Classical Heisenberg spins on the honeycomb lattice, with J₁, J₄ and J₅

The infinite honeycomb lattice consists of the integer points (x, y) with x − y not divisible by 3, with metric R² = x² + xy + y². Each site has a classical unit vector S in three dimensions, and H = Σ J Sᵢ·Sⱼ, counting each pair once, with couplings labelled by symmetry class.

class | R² | example | pairs per site
1 | 1 | (1,0) to (0,1) | 3/2
4 | 7 | (−2,0) to (0,1) | 3
5 | 9 | (−2,0) to (1,0) | 3

Bound the ground-state energy per site, E₀, for (J₁, J₄, J₅) = (−10, −9, 3), (20, 14, 3), (3, 1, 1) and (3, −1, −1).

Decimal bounds are rounded outwards (lower ones down, upper ones up). Gaps come from the printed bounds.

The Luttinger–Tisza method relaxes |S| = 1 on every site to ⟨|S|²⟩ = 1 on average. The energy is then a quadratic form in Fourier modes, so E₀ ≥ min λ(k), where λ is the lowest eigenvalue of Λ = ½ Σ J e^(ik·r), summed over the separations r from one sublattice to another. Here k·r = ux + vy, and the sublattices are those of (0,1) and (1,0). The nonzero upper entries are
Λ₁₁ = Λ₂₂ = J₅(cos 3u + cos(3u−3v) + cos 3v)
Λ₁₂ = (1/2)J₁(e^(i(u−v)) + e^(iv) + e^(−iu)) + (1/2)J₄(e^(i(3u−2v)) + e^(i(2u−3v)) + e^(i(u+2v)) + e^(i(−u+3v)) + e^(i(−2u−v)) + e^(i(−3u+v)))

Symmetric points of the zone, with some exact eigenvalues, are:
k₁ = (0°, 0°): (6J₅ − 3J₁ − 6J₄)/2, (3J₁ + 6J₄ + 6J₅)/2
k₂ = (120°, 0°): 3J₅ (×2)
k₃ = (120°, 60°): (−J₁ − 2J₄ − 2J₅)/2, (J₁ + 2J₄ − 2J₅)/2

For (−10, −9, 3), in terms of each class's mean C = ⟨Sᵢ·Sⱼ⟩, the energy per site is E = −15C₁ − 27C₄ + 9C₅ ≥ −51. A squared sum of the spins a, b, c, … of a cluster is never negative, and averaging it over the cluster's symmetry images constrains these means. Brackets give the classes of its pairs. Elaborate squares can do better than simple ones, but are listed only where they match the best bound from λ.
On the triangle a (−2,0), b (1,0), c (0,1) [bc in class 1; ac in 4; ab in 5], ⟨|3c − 2a − b|²⟩ = 14 − 6C₁ − 12C₄ + 4C₅, so L₁ = 7 − 3C₁ − 6C₄ + 2C₅ ≥ 0. So E + 33 = (9/2)L₁ + (3/2)(1 − C₁) ≥ 0.
In floating point, λ = −33, 9, −17 at the symmetric points. The least found is −33, at k₁.
Collinear spins at azimuth k·r + φ on the site at r (one φ for each sublattice), with k = (0°, 0°), φ = (0°, 0°), all at polar angle 90° (as whenever none is given), have C = (1, 1, 1) and E = −33. So E₀ = −33. Relative to the size of the upper bound, the gaps were 55% (bonds) and 0 (squares).

For (20, 14, 3), E = 30C₁ + 42C₄ + 9C₅ ≥ −81.
On the sites of L₁, ⟨|a + b + 2c|²⟩ = 6 + 4C₁ + 4C₄ + 2C₅, so L₂ = 3 + 2C₁ + 2C₄ + C₅ ≥ 0. So E + 63 = 9L₂ + 12(1 + C₁) + 24(1 + C₄) ≥ 0.
Here λ = −63, 9, −27 at the symmetric points. The least found is −63, at k₁.
Collinear spins with k = (0°, 0°), φ = (0°, 180°) have C = (−1, −1, 1) and E = −63. So E₀ = −63. The gaps were 29% (bonds) and 0 (squares). The lower bound used only ⟨|S|²⟩ = 1, so it holds for every mode. The uniform mode has eigenvalue 81, so at magnetization M, E ≥ −63 + 144M², and a field h ≥ 288, which adds −hM, saturates the spins.

For (3, 1, 1), E = (9/2)C₁ + 3C₄ + 3C₅ ≥ −21/2.
On the 6-site cluster a (1,0), b (2,0), c (−1,1), d (0,1), e (2,1), f (0,2) [ab, ad, be, cd, df in 1; ac, ae, af, bd, cf, ef in a further class 2, with R² = 3; bf, de in a further class 3, with R² = 4; bc in 4; ce in 5], ⟨|a + b + c + d + e − f|²⟩ = 6 + 6C₁ + 2C₄ + 2C₅, so L₃ = 3 + 3C₁ + C₄ + C₅ ≥ 0.
On the sites of L₁, L₄ = ⟨|a + b + c|²⟩ = 3 + 2C₁ + 2C₄ + 2C₅ ≥ 0. So E + 45/8 = (3/4)L₃ + (9/8)L₄ ≥ 0.
Here λ = −9/2, 3, −7/2 at the symmetric points. The least found is −4.5266, at k = (11°, −11°). A grid of N steps along each reciprocal period misses at most B(2π/N)²/8, where B sums bounds on Λ's second derivatives in those phases. With B = 70/3, the grids N = 8, 64, 8192 (refined only where needed, in interval arithmetic) have the least λ = −4.5102, −4.5265, −4.52657, and so prove E₀ ≥ −6.4, −4.555, −4.5266, in 0.2 s.
Coplanar spins with k = (11°, −11°), φ = (0°, −179.3°) have C = (−0.96344, −0.75839, 0.69469) and E ≤ −4.5265. So −4.5266 ≤ E₀ ≤ −4.5265. The gaps were 132% (bonds), 24% (squares) and 0.0022% (Luttinger–Tisza, all from the grid and rounding).

For (3, −1, −1), E = (9/2)C₁ − 3C₄ − 3C₅ ≥ −21/2.
On a (0,−1), b (−1,0), c (1,0), d (2,0), e (0,1), f (0,2) [ab, cd, ce, ef in 1; ac, be, cf, de in 2; ae, bc, df in 3; ad, bf in 4; af, bd in 5], ⟨|c + 2d + e + 2f − 2a − 2b|²⟩ = 18 + 18C₁ − 16C₄ − 16C₅, so L₅ = 9 + 9C₁ − 8C₄ − 8C₅ ≥ 0. So E + 9/2 = (3/8)L₅ + (9/8)(1 + C₁) ≥ 0.
Here λ = −9/2, −3, 1/2 at the symmetric points. The least found is −9/2, at k₁.
Collinear spins with k = (0°, 0°), φ = (0°, 180°) have C = (−1, −1, 1) and E = −9/2. So E₀ = −9/2. The gaps were 133% (bonds) and 0 (squares).